A particle in a floor plan of eleven rectangles

· A B · ·
· C D E F
· G H I ·
J K · · ·

The columns are 1, 1, 4, 1 and 2 wide, and the rows, from the top, 1, 4, 2 and 4 high. Bound the lowest eigenvalue λ of the continuum −∇² in the lettered region, with ψ = 0 on its walls. Is the five-point finite-difference eigenvalue a bound here?

Bounds are rounded outwards (lower ones down, upper ones up). Gaps and percentages come from the printed bounds.

Enlarging the region lowers λ, so the enclosing 9×11 box gives λ ≥ π²(1/81 + 1/121) ≥ 0.2034. Rounding it into a disc of the same area 57 also lowers it (Faber–Krahn), so λ ≥ 2.4048²π/57 ≥ 0.3187. Along a wall-to-wall chord of length ℓ, the kinetic energy is at least π²/ℓ² per unit probability. Summed over the axis-parallel chords through a point, 1/ℓ² is 1/121 + 1/64 = 185/7744 in C; 1/64 + 1/49 = 113/3136 in D; 1/121 + 1/36 = 157/4356 in G; 1/64 + 1/36 = 25/576 in E; 1/49 + 1/36 = 85/1764 in H; 1/121 + 1/25 = 146/3025 in A; and no less in B, F, I, J and K. So λ ≥ 185π²/7744 ≥ 0.2357.

The inscribed 6×6 rectangle CDEGHI gives λ ≤ π²/18 ≤ 0.5484. A better trial state mixes the normalized ground states of three rectangles, each extended by zero: u₁ on CDEGHI (6×6, level 0.5484), u₂ on ABCDGH (5×7, level 0.5963) and u₃ on CDEF (8×4, level 0.7711). Where they overlap, (∫uᵢuⱼ, ∫∇uᵢ·∇uⱼ) is (0.916, 0.436) for u₁u₂; (0.722, 0.310) for u₁u₃; (0.662, 0.236) for u₂u₃. These are rounded to the safe side, and ψ = 10u₁ + 8u₂ + 5u₃ has ∫ψ² ≥ 460.72 and ∫|∇ψ|² ≤ 231.9207, so λ ≤ 0.5034.

Hersch's method gives each shared edge its own number p, and adds p∫ψ² over that edge to the energy on one side and −p∫ψ² on the other, which changes nothing in total. Each rectangle then separates into intervals with these Robin coefficients at their ends (∞ at walls), and λ is at least the lowest rectangle's level. The table gives each interval's two coefficients and its ground state, with rounded constants and coordinates measured within the rectangle, and adds up the exact levels, each rounded down.

rectangle | x ends: ground state | y ends: ground state | level ≥
A | (∞, −1.11): sinh(0.581x) | (−0.73, ∞): sin(0.876(1−y)) | −0.338 + 0.767 = 0.429
B | (1.11, ∞): sin(0.653(4−x)) | (−1, ∞): (1−y) | 0.425
C | (∞, −0.92): sin(0.486x) | (0.33, 0.73): sin(0.426(4−y) + 0.53) | 0.236 + 0.181 = 0.417
D | (0.92, 0.38): sin(0.453x + 0.46) | (0.37, 1): sin(0.456(4−y) + 0.43) | 0.205 + 0.208 = 0.413
E | (−0.38, 0.63): sin(0.0989(1−x) + 0.16) | (0.93, ∞): sin(0.636(4−y)) | 0.009 + 0.403 = 0.412
F | (−0.63, ∞): sinh(0.453(2−x)) | (∞, ∞): sin(πy/4) | −0.206 + 0.616 = 0.410
G | (∞, −0.88): sin(0.593x) | (1.94, −0.33): sin(0.280y + 0.14) | 0.351 + 0.078 = 0.429
H | (0.88, 0.57): sin(0.484x + 0.50) | (∞, −0.37): sin(0.430y) | 0.234 + 0.185 = 0.419
I | (−0.57, ∞): sin(1.09(1−x)) | (∞, −0.93): sinh(0.876y) | 1.184 − 0.767 = 0.417
J | (∞, −1.06): sinh(0.427x) | (∞, ∞): sin(πy/4) | −0.183 + 0.616 = 0.433
K | (1.06, ∞): sin(2.05(1−x)) | (∞, −1.94): sinh(1.94y) | 4.195 − 3.764 = 0.431

Hence λ ≥ 0.410, set by F. Subdividing tightens this. Each row below uses the optimal p on its grid for the lower bound, and Rayleigh–Ritz with piecewise biquadratic functions for the upper one. Graded parts grow as 1:3:5:… from both ends.

parts per side | numbers p | functions | lower | upper | gap/upper | time
1 | 13 | 27 | 0.414 | 0.437 | 5.3% | 9 ms
2 equal | 70 | 141 | 0.417 | 0.432 | 3.5% | 30 ms
4 equal | 316 | 633 | 0.4228 | 0.4299 | 1.7% | 60 ms
8 equal | 1336 | 2673 | 0.4259 | 0.4293 | 0.79% | 0.2 s
8 graded | 1336 | 2673 | 0.4274 | 0.4289 | 0.35% | 0.2 s
16 graded | 5488 | 10977 | 0.42838 | 0.42881 | 0.10% | 0.9 s

The certificate's 0.410 closes 83% of the gap between Faber–Krahn's 0.3187 and the upper bound 0.42881.

On a box, the five-point Laplacian always underestimates λ. On this region it gives, in floating point:

spacing | inner points | eigenvalue | verdict
1/2 | 189 | 0.43227 | too high
1/3 | 454 | 0.43112 | too high
1/4 | 833 | 0.43050 | too high
1/6 | 1933 | 0.42986 | too high
1/8 | 3489 | 0.42955 | too high
1/12 | 7969 | 0.42925 | too high
1/16 | 14273 | 0.42911 | too high

So it is not a lower bound here.